Slicing a valley into transverse oscillators

(a) A particle in two dimensions has H = −∇² + V with V = 2x⁴ + x³/2 + (x⁴/2 + 1/2)²y² (ħ²/2m = 1). E₀ is its lowest energy. Bound E₀ from below by solving for y at fixed x, and from above by a trial state.
(b) As in (a), with V = 2x⁴ + 4x³ + (x⁴/2 + 1/2)²y².

Bounds are rounded outwards (lower ones down, upper ones up). Gaps and percentages come from the rounded numbers as printed.

(a) At fixed x the y oscillator has energy at least x⁴/2 + 1/2. So E₀ is at least the lowest level of a particle on the line, for which now V = 5x⁴/2 + x³/2 + 1/2. For real W(x), integrating ‖ψ′ + Wψ‖² by parts gives H = A†A + U, with A = d/dx + W and U = V + W′ − W². As A†A ≥ 0, E₀ ≥ inf U, and a number lies under U if the difference can be written with no negative term.

With W = ax, U = 5x⁴/2 + x³/2 − a²x² + a + 1/2, and inf U is largest near a = 1.24. For W = x,
  W′ = 1 and W² = x²
  U = 5x⁴/2 + x³/2 − x² + 3/2
  U − 53/40 = 5x⁴/2 + x³/2 − x² + 7/40 = (5/2)(x² + x/10 − 1/4)² + (9/40)(x + 5/18)² + 1/720 ≥ 0
so E₀ ≥ 53/40 > 1.32.

Upper bound, in the plane. Under ψ², let x and y be independent Gaussians with variances α and β, and means x₀ and 0. The Gaussian has ⟨H⟩ = 1/(4α) + 1/(4β) + 2x₀⁴ + x₀³/2 + 12x₀²α + 3x₀α/2 + 6α² + β(x₀⁸/4 + 7x₀⁶α + 105x₀⁴α²/2 + 105x₀²α³ + x₀⁴/2 + 105α⁴/4 + 3x₀²α + 3α²/2 + 1/4), and α = 1/4, β = 3/4 and x₀ = 0 give E₀ ≤ 1 + 1/3 + 3/8 + 1371/4096 = 25105/12288 < 2.05.

So 1.32 ≤ E₀ ≤ 2.05, a gap of 37% of the zero-point energy (1.96). Numerically (uncertified) E₀ ≈ 1.959. On the same scale the lower bound misses it by 33%, and the upper by 4.6%. The problem on the line has its level near 1.929, so slicing causes 4.7% of the best lower bound's miss.

(b) At fixed x the y oscillator has energy at least x⁴/2 + 1/2. So E₀ is at least the lowest level of a particle on the line, for which now V = 5x⁴/2 + 4x³ + 1/2.

With W = ax², U = (5/2 − a²)x⁴ + 4x³ + 2ax + 1/2, and inf U is largest near a = −0.497. For W = −x²/2,
  W′ = −x and W² = x⁴/4
  U = 9x⁴/4 + 4x³ − x + 1/2
  U + 5/8 = 9x⁴/4 + 4x³ − x + 9/8 = (9/4)(x² + 8x/9 − 1/2)² + (4/9)(x + 9/8)² + x²/36 ≥ 0
so E₀ ≥ −5/8 > −0.63.

With W = bx² + a, U = (5/2 − b²)x⁴ + 4x³ − 2abx² + 2bx + 1/2 − a², and inf U is largest near a = 0.435 and b = −0.661. For W = 1/2 − 3x²/4,
  W′ = −3x/2 and W² = 9x⁴/16 − 3x²/4 + 1/4
  U = 31x⁴/16 + 4x³ + 3x²/4 − 3x/2 + 1/4
  U + 1/40 = 31x⁴/16 + 4x³ + 3x²/4 − 3x/2 + 11/40 = (31/16)(x² + 32x/31 − 3/8)² + 275x²/1984 + 13/5120 ≥ 0
so E₀ ≥ −1/40 > −0.03.

Upper bound, in the plane. The Gaussian has ⟨H⟩ = 1/(4α) + 1/(4β) + 2x₀⁴ + 4x₀³ + 12x₀²α + 12x₀α + 6α² + β(x₀⁸/4 + 7x₀⁶α + 105x₀⁴α²/2 + 105x₀²α³ + x₀⁴/2 + 105α⁴/4 + 3x₀²α + 3α²/2 + 1/4), and α = 1/4, β = 1/2 and x₀ = −1/2 give E₀ ≤ 1 + 1/2 − 3/4 + 335/512 = 719/512 < 1.41.

So −0.03 ≤ E₀ ≤ 1.41, a gap of 33% of the zero-point energy (4.32). Numerically (uncertified) E₀ ≈ 0.949. On the same scale the lower bounds −0.63 and −0.03 miss it by 37% and 23%, and the upper by 11%. The problem on the line has its level near 0.800, so slicing causes 15% of the best lower bound's miss.